The transverse-field Ising model on a strip of 12 edge-sharing triangles, at Γ = 0.5

With Pauli matrices on 14 sites, H = C − Γ Σ Xᵢ and C = Σ J ZᵢZⱼ over 25 bonds:
J = 1 on the path 1–2–…–14, 1–3, 2–4, 3–5, 4–6, 5–7, 6–8, 7–9, 8–10, 9–11, 10–12, 11–13, 12–14
Bound the lowest energy E₀.

Bounds are rounded outwards (lower ones down, upper ones up), and the values g(b) are rounded down before they are summed. Errors come from the printed bounds.

C is least, −13, in 2 configurations, such as {1,4,5,8,9,12,13} down, which frustrates 2–3, 4–5, 6–7, 8–9, 10–11, 12–13. So −13 − 14×0.5 = −20 ≤ E₀ ≤ −13. Give each site half of its bonds' energy, of size at most ½Σ|J|. Xᵢ anticommutes with that, so E₀ ≥ −2×√(0.5² + 1²) − 2×√(0.5² + 1.5²) − 10×√(0.5² + 2²) ≥ −26.014. That ignores frustration. Sharing out only 0.15C, and bounding the rest by C's minimum, E₀ ≥ −0.85×13 − 2×√(0.5² + 0.15²) − 2×√(0.5² + 0.225²) − 10×√(0.5² + 0.3²) ≥ −19.022.

No off-diagonal element is positive, so E₀ ≥ min Hψ/ψ over configurations, for any ψ > 0 (Barta). Take ψ = r^(C/2) with r = 0.62. If flipping site i raises C by 2bᵢ, then Hψ/ψ = Σ g(bᵢ) with g(b) = −b/2 − 0.5×0.62ᵇ, which is at least −2.074 at b = 4, −1.62 at 3, −1.193 at 2, −0.81 at 1, −0.5 at 0, −0.307 at −1, −0.301 at −2, −0.598 at −3, −1.384 at −4. The worst configuration at 8 of the 19 values of C:
C | configurations | down spins of the worst | Hψ/ψ
−13 | 2 | {1,4,5,8,9,12,13} | 12g(2) + 2g(1) ≥ −15.936
−11 | 68 | {1,4,5,8,9,12} | g(4) + 9g(2) + g(1) + 2g(0) + g(−1) ≥ −14.928
−9 | 394 | {1,5,8,9,12,13} | g(4) + 8g(2) + g(1) + 2g(0) + g(−1) + g(−2) ≥ −14.036
−1 | 2670 | {1,8,9,12,13} | 7g(2) + g(1) + g(0) + g(−1) + 2g(−2) + 2g(−4) ≥ −13.338
5 | 1312 | {2…9,12,13} | 5g(2) + g(1) + g(0) + g(−1) + 2g(−2) + 4g(−4) ≥ −13.72
11 | 284 | {1,12,13} | 3g(2) + g(1) + g(0) + g(−1) + 2g(−2) + 6g(−4) ≥ −14.102
21 | 4 | {1} | g(2) + g(−1) + 2g(−2) + g(−3) + 9g(−4) ≥ −15.156
25 | 2 | {} | 2g(−2) + 2g(−3) + 10g(−4) ≥ −15.638
The other 11 values of C give at least −14.693, so Barta's bound is E₀ ≥ −15.936.

The eigenvector certifies −14.05062 ≤ E₀ ≤ −14.05061. It has mean X ≈ 0.32, and weight ≈ 0.66 on the 2 minima of C. Optimized Barta and Rayleigh bounds, with sizes counted after symmetry, and errors from that upper end relative to the 1.05061 that it gains below −13:
  log ψ ∝ C (1 parameter): −15.917 (178%) and −13.309 (71%)
  a weight per bond (13 parameters, 0.1 s): −14.653 (57%) and −13.733 (30%)
  + ZᵢZⱼ at distance 2 (24 parameters, 0.5 s): −14.208 (15%) and −13.970 (7.7%)
  + all ZᵢZⱼ (49 parameters, 0.7 s): −14.133 (7.8%) and −14.029 (2.1%)
  + any function of each bᵢ (60 parameters, 0.8 s): −14.123 (6.9%) and −14.036 (1.4%)
Minimizing ⟨H⟩ subject only to ⟨O†O⟩ ≥ 0 needs no enumeration. It gives −15.314 (120%; 154 moments) with O spanned by 1 and single Paulis and −14.772 (69%; 420 moments) with bond ZZ too.

The two simple lower bounds at other fields, each retuned, with wC shared out among the sites and the rest bounded by C's minimum:
Γ | w | anticommutation ≥ | r | Barta ≥ | E₀ ≤
0.25 | 0.1 | −16.03 | 0.522 | −14.08 | −13.25
1 | 0.35 | −25.04 | 0.723 | −20.72 | −18.18
3 | 1 | −49.09 | 0.8671 | −45.27 | −43.72
10 | 1 | −142.31 | 0.9534 | −141.15 | −140.58